Dipole sum rules for the m = 1 state of planar hydrogen with flux 1/6, and the bounds that they give

In atomic units and the continuum, H = −½∇² − 1/r in the plane, with an Aharonov–Bohm flux at the origin that shifts each angular momentum m to m + 1/6 (with solutions regular there), and ψ is its nodeless state with m = 1, of energy E = −9/50. The operator W = x + iy raises its angular momentum by 1. Let w be the weights of the normalized Wψ on the levels of H, continuum included, and ω their energies above E, in units of 2|E|. From the sums t_k = Σw/ωᵏ, bound the weight w₁ of the lowest line; and this channel's mean excitation energy I, defined by t₋₁ ln I = Σwω ln ω. Bounds are rounded outwards. Widths are taken from the printed bounds; other table entries, intermediate steps and diagnostics use unrounded values.

With s = 3r/5, the reduced radial function of Wψ is g = s^(8/3) e⁻ˢ, with the moments ⟨s⁻²⟩ = 9/52, ⟨s⁻¹⟩ = 3/8, ⟨s⟩ = 19/6, ⟨s²⟩ = 209/18 and ⟨s³⟩ = 5225/108. In its channel, K = (H − E)/(2|E|) acts as K sʲg = [(j + 1)sʲ⁻¹ − ½j(j + 13/3)sʲ⁻²]g. Its lowest levels are ω₁ = ½(1 − (5/8)²) = 39/128 and ω₂ = ½(1 − (5/11)²) = 48/121, and the continuum starts at ½. Since Kg = g/s, t₋₁ = 3/8 and t₋₂ = 9/52.

Inverse powers stay polynomial (Dalgarno–Lewis). Matching from the top power down gives K⁻¹g = (4/3 + s/2)g, K⁻²g = (86/27 + 43s/36 + s²/6)g and K⁻³g = (4325/486 + 4325s/1296 + 119s²/216 + s³/24)g. So t₁ = 4/3 + 19/12 = 35/12, t₂ = ‖K⁻¹g‖²/‖g‖² = 16/9 + 38/9 + 209/72 = 641/72, and likewise t₃ = 3011/108, t₄ = 76609/864 and t₅ = 26573297/93312. All sums to t₁₈ take 31 ms in exact arithmetic. They are moments in u = 1/ω, which lies between 0 and 128/39. Gauss's rule with k free nodes matches 2k moments, and Radau's, with one more node fixed, matches 2k + 1. If a function's next derivative keeps one sign, so does the error of either.

Under the weights w, u has mean 35/12 and variance 641/72 − (35/12)² = 19/48. Cantelli's inequality limits the line at u₁ = 128/39 to w₁ ≤ (19/48)/(19/48 + (19/52)²) = 169/226 ≈ 0.7478. Every other state has u ≤ u₂ = 121/48, where u(u − u₂) ≤ 0. So w₁ ≥ (t₂ − u₂t₁)/(u₁(u₁ − u₂)) = (893/576)/(3800/1521) = 7943/12800 ≈ 0.6205. Higher rungs use the best p(u)² of degree 2k from above, and u(u − u₂)p(u)² from below.
k | last sum used | lower | upper | width/w₁
1 | t₂ | 0.620 | 0.748 | 18%
2 | t₄ | 0.701 | 0.713 | 1.7%
3 | t₆ | 0.7066 | 0.7078 | 0.17%
4 | t₈ | 0.70705 | 0.70717 | 0.017%
5 | t₁₀ | 0.707091 | 0.707102 | 0.0016%
6 | t₁₂ | 0.70709417 | 0.70709514 | 0.00014%
The closed-form spectrum gives w₁ = 0.707094 to six digits (uncertified).

For I, −ln u has positive even derivatives, so Gauss's rule for the weights wω is too low. Those of −u ln u are negative, so the rule for wω² is too high. One node each gives t₋₁/t₀ = 3/8 ≤ I ≤ t₋₂/t₋₁ = 6/13. Two nodes are the roots of 38/9 − 9u/2 + u² and of 26/9 − 4u + u². They put 0.1023 at 1.333 and 0.2727 at 3.167 in the first case, and 0.0729 at 0.9459 and 0.1002 at 3.054 in the second.
k | last sum used | lower | upper | width/I
1 | t₀ | 0.375 | 0.462 | 22%
2 | t₂ | 0.3998 | 0.4062 | 1.6%
3 | t₄ | 0.4025 | 0.4038 | 0.32%
4 | t₆ | 0.40305 | 0.40340 | 0.087%
5 | t₈ | 0.40320 | 0.40333 | 0.032%
6 | t₁₀ | 0.403251 | 0.403301 | 0.012%
The closed-form spectrum gives I = 0.403286 to six digits (uncertified).